The order of the levels of a one-electron model of Sr

In the continuum in three dimensions, H = −½∇² + V(r) in atomic units, with V(r) = −(1 + 37/(1 + 3.2(e^(1.4r) − 1)))/r. The parameters are round model values. A level's label starts with its number of radial nodes plus ℓ + 1. In what order do the bound levels come, as 38 spin-½ particles fill them, and how short a proof does each step have?

Bounds are rounded outwards (lower ones down, upper ones up), and each staircase's heights away from the curve that it bounds, sometimes with an extra margin. Gaps between levels come from the printed numbers.

At a fixed energy ε, w = √r times the radial function obeys w″ = Qw in the variable ln r, with Q = (ℓ + ½)² + 2r²(V − ε). By Sturm's theorem its zeros count the sector's levels below ε, and raising Q can only remove zeros. So a staircase above Q can prove that one level is below ε, and a staircase below Q that the next is above. The table lists consecutive levels from a validated integration, leaving out the deepest, with the running number of states. It then gives the gap to the next level, between the middles of their intervals and relative to the lower one's binding energy, a separating ε, and the fewest steps found for the two staircases, with at most 60 each and round radii.

level | E between | states | gap | ε | steps
2p | −69.88 and −69.87 | 10 | 83% | −41 | 7 + 6
3s | −11.69 and −11.68 | 12 | 21% | – | none found
3p | −9.225 and −9.224 | 18 | 50% | −6 | 17 + 12
3d | −4.594 and −4.593 | 28 | 75% | −3 | 13 + 14
4s | −1.162 and −1.161 | 30 | 49% | −0.8 | 44 + 42
4p | −0.5880 and −0.5879 | 36 | 75% | −0.3 | 22 + 14
5s | −0.1452 and −0.1451 | 38 | 36% | – | none found
5p | −0.09250 and −0.09249 | 44 | 35% | −0.07 | 18 + 37
6s | −0.060273 and −0.060272 | 46 | 1.2% | – | none found
4d | −0.059544 and −0.059543 | 56 | – | – | –
In this model the 38 particles close the 5s shell, at least 0.0526 below 5p.

Two of these pairs of staircases are written out below. On a step of height ±k², let a be k times its length in ln r. Then y = w′/w becomes k(y + k tanh a)/(k + y tanh a) for +k², and k(y − k tan a)/(k + y tan a) for −k². A finite first step starts w at y = k, and the last step adds a zero if it's entered with y < −k. A wall is an infinitely high step, which starts w at zero or ends the count. Each row gives the radius where a step ends, its height (proved in interval arithmetic), a, the new y and the zeros so far. The proof itself uses unrounded a and y.

For 3p < −6, Q = 2.25 − 2r + 12r² − 370r/(16e^(1.4r) − 11), and a staircase above Q must give at least two zeros:
r | height | a | y | zeros
0.02 | 2.26 | – | 1.503 | 0
0.034 | 0.86 | 0.4921 | 1.108 | 0
0.047 | 0.02 | 0.04579 | 0.8201 | 0
0.06 | −0.67 | 0.1999 | 0.5439 | 0
0.073 | −1.29 | 0.2227 | 0.2586 | 0
0.088 | −1.85 | 0.2542 | −0.09031 | 0
0.105 | −2.42 | 0.2748 | −0.5376 | 0
0.125 | −2.98 | 0.3010 | −1.188 | 0
0.225 | −3.55 | 1.107 | 18.90 | 1
0.42 | −5.2 | 1.423 | 0.06253 | 1
0.5 | −4.46 | 0.3682 | −0.7437 | 1
0.58 | −3.44 | 0.2753 | −1.430 | 1
0.67 | −2 | 0.2040 | −2.177 | 1
0.8 | 0.55 | 0.1315 | −3.377 | 1
1 | 5.39 | 0.5181 | −7.390 | 1
1.6 | 25.53 | 2.375 | 5.541 | 2
∞ | wall | – | – | 2

For 3d > −6, Q = 6.25 − 2r + 12r² − 370r/(16e^(1.4r) − 11), and a staircase below Q must give no zeros:
r | height | a | y | zeros
0.078 | 1.95 | – | 1.396 | 0
0.11 | 0.86 | 0.3188 | 1.149 | 0
0.145 | −0.03 | 0.04785 | 0.8656 | 0
0.18 | −0.67 | 0.1770 | 0.6048 | 0
0.22 | −1.17 | 0.2171 | 0.3261 | 0
0.44 | −1.6 | 0.8768 | −0.9116 | 0
0.52 | −1.05 | 0.1712 | −1.287 | 0
0.61 | −0.24 | 0.07820 | −1.668 | 0
0.73 | 1 | 0.1796 | −2.119 | 0
0.92 | 3.11 | 0.4080 | −2.684 | 0
2.4 | 7.32 | 2.594 | −0.4246 | 0
∞ | 68.59 | – | k ≈ 8.282 | 0

For 3d < −3, Q = 6.25 − 2r + 6r² − 370r/(16e^(1.4r) − 11), and a staircase above Q must give at least one zero:
r | height | a | y | zeros
0.075 | 6.26 | – | 2.502 | 0
0.12 | 2.04 | 0.6713 | 1.648 | 0
0.16 | 0.5 | 0.2034 | 1.219 | 0
0.195 | −0.48 | 0.1371 | 0.9043 | 0
0.24 | −1.11 | 0.2188 | 0.5627 | 0
0.29 | −1.68 | 0.2453 | 0.2149 | 0
0.48 | −2.06 | 0.7232 | −0.9293 | 0
0.57 | −1.53 | 0.2126 | −1.428 | 0
0.67 | −0.69 | 0.1343 | −2.006 | 0
0.81 | 0.83 | 0.1729 | −2.968 | 0
1.05 | 4.14 | 0.5280 | −6.746 | 0
1.8 | 18.55 | 2.321 | 4.700 | 1
∞ | wall | – | – | 1

For 4s > −3, Q = 0.25 − 2r + 6r² − 370r/(16e^(1.4r) − 11), and a staircase below Q must give at most three zeros:
r | height | a | y | zeros
0.00185 | 0.11 | – | 0.3317 | 0
0.0045 | −0.09 | 0.2667 | 0.1918 | 0
0.0076 | −0.31 | 0.2918 | 0.02225 | 0
0.0125 | −0.65 | 0.4012 | −0.3160 | 0
0.0185 | −1.05 | 0.4017 | −0.8646 | 0
0.029 | −1.7 | 0.5861 | −3.091 | 0
0.073 | −3.89 | 1.821 | 0.6491 | 1
0.097 | −4.79 | 0.6221 | −0.7590 | 1
0.13 | −5.78 | 0.7040 | −3.826 | 1
0.73 | −8.31 | 4.974 | 1.165 | 3
0.93 | −6.09 | 0.5976 | −0.3897 | 3
1.15 | −3.62 | 0.4040 | −1.319 | 3
1.5 | −0.28 | 0.1406 | −2.153 | 3
∞ | 6.11 | – | k ≈ 2.472 | 3